Three strictly correlated electrons in a harmonic wire

On a continuous line, ρ is the density of oscillator levels of unit length, occupied by 1 in n = 0 and 2 in n = 1. Pairs at distance d repel with w = 1/d − 1/√(d² + 16). V is the least mean repulsion of any plan, a joint distribution of the three positions with density ρ.

Bounds on the repulsion are rounded outwards (lower ones down, upper ones up), but the terms of a sum to the nearest. Gaps come from the printed numbers.

Let N(x) be the mean number to the left of x. For falling, convex w, Seidl's plan is optimal (Colombo, De Pascale and Di Marino): draw t uniformly from (0, 1), and put the electrons where N(x) = t, t + 1 and t + 2. It keeps the count in every interval as steady as whole numbers allow. Here the electrons' territories meet at x = −0.67 and 0.67.

To bound its energy, cut t into K equal slices. Since w is convex, a pair's mean repulsion in a slice is at least w at its mean distance (Jensen), and at most the chord of w there, drawn across all distances that the positions' ranges allow (w at the least, if they are unbounded). For K = 5, with the chords from unrounded positions:
t | ranges of the positions | mean positions | repulsion ≥ | ≤
0 to 0.2 | −∞ to −1.55, −0.67 to −0.45, 0.67 to 0.86 | −1.86, −0.56, 0.76 | 0.531 + 0.173 + 0.520 ≥ 1.22 | 1.66
0.2 to 0.4 | −1.55 to −1.26, −0.45 to −0.17, 0.86 to 1.05 | −1.40, −0.32, 0.95 | 0.685 + 0.210 + 0.549 ≥ 1.44 | 1.55
0.4 to 0.6 | −1.26 to −1.05, −0.17 to 0.17, 1.05 to 1.26 | −1.15, 0.00, 1.15 | 0.629 + 0.218 + 0.629 ≥ 1.47 | 1.59
0.6 to 0.8 | −1.05 to −0.86, 0.17 to 0.45, 1.26 to 1.55 | −0.95, 0.32, 1.40 | 0.549 + 0.210 + 0.685 ≥ 1.44 | 1.55
0.8 to 1 | −0.86 to −0.67, 0.45 to 0.67, 1.55 to ∞ | −0.76, 0.56, 1.86 | 0.520 + 0.173 + 0.531 ≥ 1.22 | 1.66

Averaging over the slices, with the last upper bound standing for V in gap/V:
K | V ≥ | V ≤ | gap/V | time
1 | 1.34 | no bound | – | 0.01 s
2 | 1.35 | 2.90 | 113% | 0.01 s
5 | 1.358 | 1.602 | 18% | 0.02 s
20 | 1.3677 | 1.3891 | 1.6% | 0.07 s
100 | 1.36891 | 1.37075 | 0.13% | 0.3 s
500 | 1.369037 | 1.369242 | 0.015% | 1 s

The dual certificate is the Kantorovich potential u, whose slope at x is the leftward force from the other electrons when one is at x. With u(−∞) = 0, uncertified and from unrounded positions:
x | ρ | N(x) | the others | u′ | u
−2 | 0.18 | 0.048 | −0.6, 0.7 | 0.62 | 0.67
−1.5 | 0.59 | 0.229 | −0.4, 0.9 | 0.99 | 1.08
−1 | 1.0 | 0.651 | 0.3, 1.3 | 0.78 | 1.55
−0.5 | 0.88 | 1.159 | −1.6, 0.8 | −0.20 | 1.78
0 | 0.56 | 1.500 | −1.2, 1.2 | 0.00 | 1.68
0.5 | 0.88 | 1.841 | −0.8, 1.6 | 0.20 | 1.78
1 | 1.0 | 2.349 | −1.3, −0.3 | −0.78 | 1.55
1.5 | 0.59 | 2.771 | −0.9, 0.4 | −0.99 | 1.08
2 | 0.18 | 2.952 | −0.7, 0.6 | −0.62 | 0.67